One electron on the bare nuclei of C₃H₆Si (SMILES CC#C[SiH3])

The 10 nuclei of C₃H₆Si are fixed by this idealized Z-matrix, in bohr and degrees:
C1
C2 C1 2.75
C3 C2 2.25 C1 180
Si4 C3 3.55 C2 180
H5 C1 2.05 C2 111
H6 C1 2.05 C2 111 H5 120
H7 C1 2.05 C2 111 H5 −120
H8 Si4 2.8 C3 111 H5 −100
H9 Si4 2.8 C3 111 H8 120
H10 Si4 2.8 C3 111 H8 −120
One nonrelativistic electron in ℝ³ has H = −½Δ − Σ Zᵢ/rᵢ in atomic units. We enclose the deepest levels of this ion, C₃H₆Si³⁷⁺.

Bounds are rounded outwards (lower ones down, upper ones up). Percentages come from the printed numbers.

Near a nucleus Z, the other 9 attract by Φ + U₁ + U₂ + …, where the multipole Uₗ has the angular mean square (Mₗrˡ)²/(2l+1), so M₁ is the field. Its 1s level should be near e = −Z²/2 − Φ. Distances are shown rounded, but all sums use them unrounded.
Si4: Φ = 6/8.55 + 6/5.8 + 6/3.55 + 3×1/9.48 + 3×1/2.8 ≈ 4.814, so e ≈ −102.814. The fields, 0.48 from C3, 0.18 from C2, 0.13 from H8, 0.13 from H9 and 5 more, combine to M₁ = 0.632; M₂ = 0.136 and M₃ = 0.072.

Cutting space into disjoint balls and their exterior, with Neumann conditions, lowers every level. For a nucleus alone in a ball of radius d, the slopes of hydrogen's regular s and p solutions at Zd give floors, in units of Z²: Si (d = 1) has its first two levels above −0.501×196 and −0.127×196; C (d = 0.8) has no level under −0.509×36; H (d = 0.6) has no level under −2.557. In Si4's ball the others attract by at most Σ Z/(distance − 1) ≈ 6/7.55 + 6/4.8 + 6/2.55 + 3×1/8.48 + 3×1/1.8, which rounds up to 6.5. The exterior's potential is harmonic, so it is lowest on some ball's surface. For each ball, here are that attraction, the floors under its first two levels, and the floor under the potential on its surface.
ball | others | first | second | surface
C1 | 9.1 | −27.5 | – | −16.6
C2 | 11.5 | −29.9 | – | −19.0
C3 | 12.0 | −30.4 | – | −19.5
Si4 | 6.5 | −104.7 | −31.4 | −20.5
H8 (the worst H) | 10.0 | −12.6 | – | −11.7
So at most one level lies under ρ = −31.4, set by Si4's second level, and the ground energy is at least −104.7, against −722 for the united atom. The balls tried give no ρ a full hartree above the 1s levels of C, so those aren't enclosed.

With that count, Temple's lower bound lies about σ²/(−31.4 − e) under the energy of a trial function with variance σ². A plain 1s has σ² ≈ M₁²/Z² + 9M₂²/2Z⁴ + 45M₃²/Z⁶. The factor 1 + Σ Uₗ(1/(lZ²) + r/((l+1)Z)), over l ≤ L, cancels those multipoles and gains about 9M₁²/4Z⁴ + 15M₂²/2Z⁶ + 525M₃²/8Z⁸.
Si4: σ² ≈ 0.632²/196 + 0.136²/8537 + 0.072²/167323 ≈ 0.0020, and with every remainder bounded it is at most 0.0021, costing 0.0021/71.4 = 2.9×10⁻⁵. Polarizing gains 2.3×10⁻⁵ + 1.8×10⁻⁸ + 2.3×10⁻¹⁰, and leaves σ² ≤ 2.4×10⁻⁶, 3.7×10⁻⁸, 4.2×10⁻⁹ for L = 1, 2, 3.

Temple's and Ritz's bounds take 90 ms of interval arithmetic. The table has the level's enclosure without polarization, its widths before rounding as L grows, and the best enclosure.
level | near | L=0 | widths at L=1, 2, 3 | best | width/Φ
1 | Si4 | [−102.814296, −102.814267] | 3×10⁻⁸, 5×10⁻¹⁰, 6×10⁻¹¹ | [−102.814290630, −102.814290629] | 2×10⁻⁸%

To more digits Si4's e is in [−102.8142673, −102.8142672], so level 1 lies between 2.33×10⁻⁵ and 2.35×10⁻⁵ below it. The balls' −104.7 was 1.8% too low.